Onsager's bound for 16 fermions with four internal states around a charge 16

In atomic units and in the continuum, 16 fermions of unit mass, each with four internal states, around a fixed charge 16 have H = Σ (pᵢ²/2 − 16/rᵢ) + Σ 1/rᵢⱼ, with 120 pairs. Bound the lowest energy E.

Final and intermediate bounds are rounded outwards (lower ones down, upper ones up), with their coefficients rounded in the safe direction. Gaps and percentages come from the printed numbers.

1. Bare shells. The repulsion is positive and can be dropped. The levels −128/n², with 4n² places each, fill as 4, 12, so E ≥ −128·(4 + 12/4) = −896.

2. Screened shells. Let v = δ/(e^(δr) − 1). Lowering the centrifugal 1/r² to v² + δv makes −16v solvable (Eckart), with levels −(16/n − nδ/2)²/2 for all ℓ < n. Once n²δ ≥ 32 a level counts as 0, which is higher. Their filled sum is at least
S = −2(16 − δ/2)² − 6(8 − δ)² = −896 + 128δ − 13δ²/2.
A cloud with potential Q(1/r − v) turns p²/2 − 16/r into Q/16 of the screened operator plus 1 − Q/16 of the bare one, and each is filled separately.

3. One kernel for everything. The kernel w = 1/r − v has a positive Fourier transform (Mathieu's inequality), and w(0) = δ/2. So the w-energy of 16 unit charges and a central −Q, self-energies included, isn't negative: Σ 1/rᵢⱼ ≥ QΣ w(rᵢ) − (16 + Q²)δ/4. Here and below, the rows show the best Q from a scan of integers, and a few others.
Q = 8: E ≥ (1/2)S − (1/2)·896 − (16/4 + 64/4)δ ≥ −896 + 44δ − 3.25δ², at least −747.1 for δ = 6.8.
Q = 11: E ≥ (11/16)S − (5/16)·896 − (16/4 + 121/4)δ ≥ −896 + 53.75δ − 4.469δ², at least −734.4 for δ = 6.
Q = 16: E ≥ S − (16/4 + 256/4)δ ≥ −896 + 60δ − 6.5δ², at least −757.6 for δ = 4.6.

4. Onsager's inequality. The kernel (1 − e^(−μr))/r < 1/r is positive definite, and completing its square about a potential u(r)/r with u(0) = 0 gives Σ 1/rᵢⱼ ≥ Σ u(rᵢ)/rᵢ − ½∫(u′² + u″²/μ²)dr − 8μ. For u = Q(1 − rv) the integral term is Q²(δ + δ³/(5μ²))(15 − π²)/36, and (15 − π²)/36 < 1/7. The best μ/δ is near (Q²/140)^(1/3).
Q = 8, μ = 0.77δ: E ≥ (1/2)S − (1/2)·896 − (64/7 + 64/(35·0.77²) + 16·0.77/2)δ ≥ −896 + 45.61δ − 3.25δ², at least −736.0 for δ = 7.
Q = 12, μ = δ: E ≥ (3/4)S − (1/4)·896 − (144/7 + 144/(35·1²) + 16·1/2)δ ≥ −896 + 63.31δ − 4.875δ², at least −690.5 for δ = 6.5.
Q = 16, μ = 1.2δ: E ≥ S − (256/7 + 256/(35·1.2²) + 16·1.2/2)δ ≥ −896 + 76.74δ − 6.5δ², at least −669.5 for δ = 5.9.

5. A trial state. For this bound, take the filling 1s⁴ 2p¹², which needn't be the atom's own. Average over determinants and drop exchange. By Newton's theorem each pair repels by at most ⟨1/r⟩ of its later member, so each subshell sees a point charge Z* and can be hydrogenic. Within a nodeless one there is a further factor 1 − C(4n, 2n)/16ⁿ, at most 5/8 for 1s and 0.73 for 2p.
1s⁴: Z* = 16 − 1.5·5/8 = 15.0625, energy −4·15.0625²/2 ≤ −453.7
2p¹²: Z* = 16 − 4 − 5.5·0.73 = 7.985, energy −12·7.985²/8 ≤ −95.6
The sum gives E ≤ −549.3.

Result: −669.5 ≤ E ≤ −549.3. Relative to the trial state's total binding, 549.3, the gaps are 63.1% (no repulsion), 33.7% (Onsager, one kernel) and 21.9% (Onsager). Screening with Q = 16 closes 65.3% of the first gap.

Uncertified slack: at Q = 16 and δ = 5.9 the true one-particle levels are 1s⁴ −85.15, 2s⁴ −2.21, 2p⁸ −0.25. They sum to about −351.4, against S ≈ −367.1, so step 2 loses 15.7. A numerical mean field with exchange gives −566.3, which is 17 below the trial bound. That leaves 87.5 of the gap 120.2 to Onsager's step and that estimate's own error.

Second case. 16 fermions of unit mass, each with four internal states, around a fixed charge 17 have H = Σ (pᵢ²/2 − 17/rᵢ) + Σ 1/rᵢⱼ, with 120 pairs.

1. Bare shells. The levels −289/(2n²), with 4n² places each, fill as 4, 12, so E ≥ −(289/2)·(4 + 12/4) = −1011.5.

2. Screened shells. Their filled sum is at least
S = −2(17 − δ/2)² − 6(17/2 − δ)² = −2023/2 + 136δ − 13δ²/2.

3. Onsager's inequality. The kernel (1 − e^(−μr))/r < 1/r is positive definite, and completing its square about a potential u(r)/r with u(0) = 0 gives Σ 1/rᵢⱼ ≥ Σ u(rᵢ)/rᵢ − ½∫(u′² + u″²/μ²)dr − 8μ. The best μ/δ is near (Q²/140)^(1/3).
Q = 8, μ = 0.77δ: E ≥ (8/17)S − (9/17)·1011.5 − (64/7 + 64/(35·0.77²) + 16·0.77/2)δ ≥ −1011.5 + 45.61δ − 3.059δ², at least −841.5 for δ = 7.5.
Q = 12, μ = δ: E ≥ (12/17)S − (5/17)·1011.5 − (144/7 + 144/(35·1²) + 16·1/2)δ ≥ −1011.5 + 63.31δ − 4.589δ², at least −793.2 for δ = 6.9.
Q = 16, μ = 1.2δ: E ≥ (16/17)S − (1/17)·1011.5 − (256/7 + 256/(35·1.2²) + 16·1.2/2)δ ≥ −1011.5 + 76.74δ − 6.118δ², at least −770.9 for δ = 6.3.
Q = 17, μ = 1.3δ: E ≥ S − (289/7 + 289/(35·1.3²) + 16·1.3/2)δ ≥ −1011.5 + 79.42δ − 6.5δ², at least −769.0 for δ = 6.1.

4. A trial state.
1s⁴: Z* = 17 − 1.5·5/8 = 16.0625, energy −4·16.0625²/2 ≤ −516.0
2p¹²: Z* = 17 − 4 − 5.5·0.73 = 8.985, energy −12·8.985²/8 ≤ −121.0
The sum gives E ≤ −637.

Result: −769.0 ≤ E ≤ −637. Relative to the trial state's total binding, 637, the gaps are 58.8% (no repulsion) and 20.7% (Onsager). Screening with Q = 17 closes 64.8% of the first gap.

Uncertified slack: at Q = 17 and δ = 6.1 the true one-particle levels are 1s⁴ −97.30, 2s⁴ −2.88, 2p⁸ −0.69. They sum to about −406.2, against S ≈ −423.8, so step 2 loses 17.6. A numerical mean field with exchange gives −655.9, which is 18.9 below the trial bound. That leaves 95.5 of the gap 132 to Onsager's step and that estimate's own error.